A biaxial molecular magnet of spin 6 in a tilted field: bounds from sums of squares

A giant spin has the anisotropy D S_z² + E′(S_x² − S_y²), with D = −1 and E′ = −0.2, so that z is its easy axis and y its hard one. The Zeeman field is (3, 0, 1.2). On the 13 states of S = 6, with [S_x, S_y] = iS_z,
H = −0.2 S_x² + 0.2 S_y² − S_z² − 3 S_x − 1.2 S_z.
Bound the lowest eigenvalue E.

Bounds are rounded outwards (lower ones down, upper ones up). Gaps and percentages come from the printed numbers, unless stated otherwise.

A coherent state along the unit vector n has ⟨S_x²⟩ = 33 n_x² + 3, so ⟨H⟩ = −6.6 n_x² + 6.6 n_y² − 33 n_z² − 18 n_x − 7.2 n_z − 3. At n = (0.3, 0, √0.91), E ≤ −45.892. At the unrounded minimum the curvatures of ⟨H⟩/S are 9.2742 and 14.457, so harmonic fluctuations would lower its −45.8925 by (√14.457 − √9.2742)²/4, to −46.0357 (uncertified). With m the projection on the unrounded best n, the states m = 5 and 4 lie 11.9 and 21.9 above m = 6, and |⟨6|H|4⟩| ≈ 1.91. Mixing m ≥ 4 gives E ≤ −46.0588, m ≥ 2 gives E ≤ −46.0646 and m ≥ −2 gives E ≤ −46.0651.

Berezin–Lieb. H is an integral over coherent-state projectors, which resolve the identity, of a function found by S_x → 7 n_x and S_x² → 7·7.5 n_x² − 3.5. So E is at least that function's minimum on the sphere. The function is −10.5 n_x² + 10.5 n_y² − 52.5 n_z² − 21 n_x − 8.4 n_z + 3.5. Adding 56.805 (n² − 1) and completing squares, E ≥ 3.5 − 56.805 − 10.5²/46.305 − 4.2²/4.305 ≥ −59.784.

Real squares. Adding 1.096 times the Casimir S_x² + S_y² + S_z² = 42 gives H + 46.032 = 0.896 S_x² + 1.296 S_y² + 0.096 S_z² − 3 S_x − 1.2 S_z. Completing each square, E ≥ −46.032 − 1.5²/0.896 − 0.6²/0.096 ≥ −52.294. Equality would need the sharp values S_x ≈ 1.67, S_y = 0 and S_z = 6.25, against ΔS_x ΔS_y ≥ |⟨S_z⟩|/2 = 3.125.

Complex squares are positive too, and bring in the commutators:
A = 0.8179 S_x + 0.9969 iS_y − 1.49645, A†A = 0.66896041 S_x² + 0.99380961 S_y² − 2.44789291 S_x − 0.81536451 S_z + 2.2393626025,
B = 0.0179 S_z − 0.0071 iS_y − 0.10155, B†B = 0.00005041 S_y² + 0.00032041 S_z² − 0.00012709 S_x − 0.00363549 S_z + 0.0103124025.
With 1.0179 times the Casimir,
H + 42.7518 = 0.8179 S_x² + 1.2179 S_y² + 0.0179 S_z² − 3 S_x − 1.2 S_z = A†A/0.8179 + B†B/0.0179 + r S_y² − 1.49645²/0.8179 − 0.10155²/0.0179,
where r = 1.2179 − 0.9969²/0.8179 − 0.0071²/0.0179 ≈ 9.1×10⁻⁶ > 0. So E ≥ −42.7518 − 1.49645²/0.8179 − 0.10155²/0.0179 ≥ −46.06586.

Diagonalization gives E ≤ −46.065125, which is about 0.173 below the best coherent state's −45.8925. Gaps are shares of that 0.173. The ground state's unrounded moments give ⟨A†A/0.8179⟩ ≈ 6.4×10⁻⁶, ⟨B†B/0.0179⟩ ≈ 0.00070 and ⟨r S_y²⟩ ≈ 2.1×10⁻⁵. The harmonic estimate is too high by 17%. The best sums of squares of polynomials of degree d in the spin give these bounds, beside the (uncertified) moments of their dual solutions. Each row has its own certificate, which isn't printed, so d = 1 can beat the rounded squares above.
d | operators | E ≥ | gap | ⟨S_x²⟩ | ⟨S_y²⟩ | ⟨S_z²⟩ | ⟨S_x⟩ | ⟨S_z⟩ | time
1 | 4 | −46.065819 | 0.40% | 6.82 | 2.34 | 32.84 | 1.83 | 5.70 | 20 ms
2 | 9 | −46.065128 | 0.0017% | 6.82 | 2.34 | 32.85 | 1.83 | 5.70 | 50 ms
exact | – | −46.065126 | – | 6.82 | 2.34 | 32.85 | 1.83 | 5.70 | –

For other spins, with the linear terms multiplied by S/6, the energy, that scale and each method's gap are below. The row S = 6 uses the figures above, and the others unrounded ones.
S | E ≤ | scale | Berezin–Lieb | real squares | d = 1 | d = 2
3 | −11.636 | 0.106 | 6945% | 2910% | 995% | 2.8%
6 | −46.065 | 0.173 | 7930% | 3601% | 0.40% | 0.0017%
12 | −183.479 | 0.321 | 8252% | 3906% | 0.58% | ≤0.01%
24 | −732.479 | 0.620 | 8371% | 4047% | 0.37% | ≤0.01%